Weighted Anderson clusters for the spin-(3/2, ½, ½, ½) Heisenberg ladder with columnar dimerization

Each cell n ∈ ℤ has spins aₙ, bₙ, cₙ and dₙ of lengths 3/2, ½, ½ and ½ (ħ = 1), and

H = Σₙ [−aₙ·cₙ − bₙ·dₙ + 1.5 (cₙ·aₙ₊₁ + dₙ·bₙ₊₁) + 0.75 (aₙ·bₙ + cₙ·dₙ)].

Bound the ground-state energy per cell, e, by sharing each coupling among its copies in a finite cluster, equally and then optimally.

Gaps and percentage ranges come from the printed, rounded bounds, and the ranges are rounded outwards (lower ends down, upper ends up).

If the translates of K add up to H, then e is at least K's lowest level. All bounds are verified and rounded outwards. On the consecutive sites a₁, b₁, c₁, d₁, a₂, b₂ (written a₁…b₂), equal shares give

K = −a₁·c₁ − b₁·d₁ + (3/2) (c₁·a₂ + d₁·b₂) + (3/8) (a₁·b₁ + a₂·b₂) + (3/4) c₁·d₁.

The lowest sectors of K begin at −4.4902 for total spin 0 (6 multiplets), −4.293 for 1 (14), −3.851 for 2 (15) and −3.040 for 3 (11). So e ≥ −4.491.

The lowest multiplet has ⟨a₁·b₁⟩ = −1.21 and ⟨a₂·b₂⟩ = −0.73. To first order, moving part of a positive coupling to a copy with a higher mean raises the level. Optimizing and rounding gives

K = −a₁·c₁ − b₁·d₁ + 1.5 c₁·a₂ + 1.5 d₁·b₂ − 0.1 a₁·b₁ + 0.85 a₂·b₂ + 0.75 c₁·d₁.

The lowest sectors of K begin at −4.329 for total spin 0, −4.33604 for 1, −4.176 for 2 and −3.771 for 3. So e ≥ −4.337. This cluster's −4.331 in the table below uses the shares before rounding.

Matrix-product states of bond dimension χ give e ≤ −3.829 (χ = 2), −4.088 (χ = 4), −4.136 (χ = 8), −4.150 (χ = 16), −4.154 (χ = 32) and −4.155 (χ = 48). For 10 of the 20 clusters tried, picked by their results, the table has the lower bound with equal shares, that level's total spin, and the bound with optimized shares. A gap is the distance to −4.155 as a fraction of |e| ≈ 4.155.

cluster | spins | states | equal shares | total spin | gap | optimized | gap | time
b₁…c₂ | 6 | 128 | −4.326 | 2 | 4.1% | −4.326 | 4.1% | 0.02 s
c₁…d₂ | 6 | 128 | −4.428 | 1 | 6.6% | −4.348 | 4.6% | 0.02 s
a₁…b₂ | 6 | 256 | −4.491 | 0 | 8.1% | −4.331 | 4.2% | 0.05 s
d₁…a₃ | 6 | 256 | −4.427 | 0 | 6.5% | −4.427 | 6.5% | 0.01 s
a₁…c₂ | 7 | 512 | −4.442 | ½ | 6.9% | −4.313 | 3.8% | 0.06 s
a₁…d₂ | 8 | 1024 | −4.557 | 0 | 9.7% | −4.310 | 3.7% | 0.1 s
c₁…c₃ | 9 | 2048 | −4.290 | ½ | 3.2% | −4.267 | 2.7% | 0.2 s
a₁…a₃ | 9 | 4096 | −4.380 | 3/2 | 5.4% | −4.239 | 2.0% | 0.3 s
a₁…b₃ | 10 | 8192 | −4.299 | 1 | 3.5% | −4.215 | 1.4% | 0.7 s
d₁…b₄ | 11 | 16384 | −4.214 | 3/2 | 1.4% | −4.202 | 1.1% | 1 s

So −4.202 ≤ e ≤ −4.155. The lower bound comes from the row d₁…b₄, by a separate certificate that is not printed. The cluster d₁…a₃, which cuts b₁·d₁, c₁·a₂, c₁·d₁ on the left and a₃·c₃, d₂·b₃, a₃·b₃ on the right, leaves an optimized gap of 0.272, which is 1.6 times the 0.171 of b₁…c₂, which cuts a₁·c₁, d₀·b₁, a₁·b₁ on the left and b₂·d₂, c₂·a₃, c₂·d₂ on the right. On c₁…c₃ optimizing gains 0.023. With the rest kept equal, reweighting aₙ·cₙ alone recovers 45% of the unrounded gain; cₙ·aₙ₊₁ and dₙ·bₙ₊₁ alone, 19%; aₙ·bₙ and cₙ·dₙ alone, 3% (separate gains need not add up).

On d₁…b₄, the rounded shares below, listed from left to right, prove e ≥ −4.203. This cluster's −4.202 in the table above uses the shares before rounding. At the optimum, some state of the lowest level gives all copies of a term one mean. The means are uncertified.

term | copies' means at equal shares | new shares | common mean at the optimum | trial state
aₙ·cₙ | 0.66, 0.62 | −0.43, −0.57 | 0.632 | 0.605
bₙ·dₙ | 0.20, 0.20 | −0.51, −0.49 | 0.190 | 0.180
cₙ·aₙ₊₁ | −1.15, −1.17 | 0.88, 0.62 | −1.162 | −1.154
dₙ·bₙ₊₁ | −0.53, −0.47, −0.48 | 0.29, 0.95, 0.26 | −0.492 | −0.493
aₙ·bₙ | −0.89, −0.93, −0.96 | 0.16, 0.5, 0.09 | −0.932 | −0.930
cₙ·dₙ | −0.27, −0.26 | 0.43, 0.32 | −0.267 | −0.270

The classical energy is −3.25, so fluctuations deepen it by 27.8 to 29.3%. Linear spin-wave theory gives −4.0221, above [−4.202, −4.155].

With coupling J on aₙ·bₙ and cₙ·dₙ, the cluster a₁…b₂ has these rounded best shares. The upper bounds use χ ≤ 16.

J | equal-share bound | shares of aₙ·bₙ | e ≥ | e ≤
0.375 | −4.081 | −0.05, 0.425 | −3.937 | −3.759
1.125 | −4.970 | −0.1, 1.225 | −4.833 | −4.637
1.5 | −5.496 | 0, 1.5 | −5.391 | −5.176
2.25 | −6.642 | 0, 2.25 | −6.566 | −6.347